Glauber dynamics of the Ising model with mixed couplings on the honeycomb bilayer

Every site of the honeycomb bilayer (each site has 3 in-plane bonds and 1 interlayer bond) has a spin + or −. A configuration's weight has a factor 9/10 per in-plane bond with equal spins and 4 per interlayer bond with equal spins. At rate 1 each site is redrawn given the rest. Bound the generator's least nonzero decay rate Δ, for all large periodic systems whose sides are multiples of 6 cells.

All bounds and ranges are rounded outwards (lower limits down, upper ones up). The percentage width comes from the printed bounds.

Dobrushin's bound. A one-site difference between two coupled copies heals at rate 1. It spreads to a neighbour no faster than its influence, the total variation by which it changes that neighbour's law. So Δ ≥ 1 − Σ influence. Throughout, outside neighbours are treated as independent, even if shared or adjacent, which only adds cases. A site's law, as one neighbour (the partner) changes, with one row for each value of its odds:
other neighbours | odds +:− without the partner | P(+) if the partner is +, − | influence (decimals rounded up)
in-plane bond:
in-plane ++, interlayer + | 81:25 | 729/979, 18/23 | 855/22517
in-plane ++, interlayer − | 81:400 | 729/4729, 9/49 | 0.0296
in-plane +−, interlayer + | 4:1 | 18/23, 40/49 | 38/1127
in-plane +−, interlayer − | 1:4 | 9/49, 5/23 | 38/1127
in-plane −−, interlayer + | 400:81 | 40/49, 4000/4729 | 0.0296
in-plane −−, interlayer − | 25:81 | 5/23, 250/979 | 855/22517
interlayer bond:
in-plane +++ | 729:1000 | 729/979, 729/4729 | 0.5905
in-plane ++− | 9:10 | 18/23, 9/49 | 675/1127
in-plane +−− | 10:9 | 40/49, 5/23 | 675/1127
in-plane −−− | 1000:729 | 4000/4729, 250/979 | 0.5905
With the largest influences rounded up, 1 − (3·0.038 + 1·0.599) gives Δ ≥ 0.287.

Pairs. Minus the generator is a sum H of projectors hₓ = 1 − (conditional average over site x), which commute unless adjacent, so H² ≥ H + Σ{h,h′} over bonds. Also {h,h′} ≥ −c(h + h′), with c the two sites' maximal correlation given the rest. The largest distinct values:
bond | their odds without each other | joint weights | c²
in-plane | 81:25, 81:25 | [[6561,2250], [2250,625]] | 0.00144
interlayer | 9:10, 9:10 | [[162,45], [45,200]] | 30375²/(207·245·207·245) = 0.3587
So the largest c on each bond equals the largest influence, and this gains nothing on Dobrushin.

Clusters. A semidefinite program shares the products in H² among the bonds and the connected sets of k sites, so that each set's Σb{h,h′} + Σah is ≥ 0 for every boundary. Then Δ ≥ 1 − Σa, summed over the sets that contain a site.
k | shapes | boundary cases | Δ ≥ (each a constant) | Δ ≥ (each a depends on the neighbours) | unknowns in the latter | seconds
2 | 2 | 31 | 0.287 | 0.2999 | 20 | 0.02
3 | 2 | 187 | 0.2937 | 0.3013 | 81 | 0.2
4 | 6 | 1097 | 0.2999 | 0.30220 | 207 | 12
Without the positive products of non-neighbours, k = 4 gives 0.30216.

Upper bound. Δ ≤ ⟨H²⟩/⟨H⟩ for any test function. Take Σεₓuₓ, with u = 1, −1 on +, − and ε changing sign across in-plane bonds only. With dₓ = hₓuₓ, the ratio is 1 + 2Σ_bonds Re(ε*ε′)⟨dd′⟩/Σ_sites |ε|²⟨d²⟩. Each average lies between its extremes over all boundary conditions of a surrounding patch:
patch | ⟨d²⟩ | ⟨dd′⟩ in-plane | ⟨dd′⟩ interlayer | Δ ≤
8 sites (0.02 s) | 0.6322 to 0.633 | 0.0208 to 0.0217 | −0.3779 to −0.3772 | 0.3056
10 sites (0.02 s) | 0.6322 to 0.633 | 0.021 to 0.0215 | −0.3778 to −0.3773 | 0.3045
14 sites (0.05 s) | 0.6324 to 0.633 | 0.02116 to 0.02119 | −0.3778 to −0.3775 | 0.3034
20 sites (0.9 s) | 0.63277 to 0.6328 | 0.02116 to 0.02119 | −0.37767 to −0.37764 | 0.30291
Per cell, the last is 1 + (−12·0.02116 − 4·0.37764)/(4·0.6328). So 0.30220 ≤ Δ ≤ 0.30291, a width of 0.23% of the upper bound.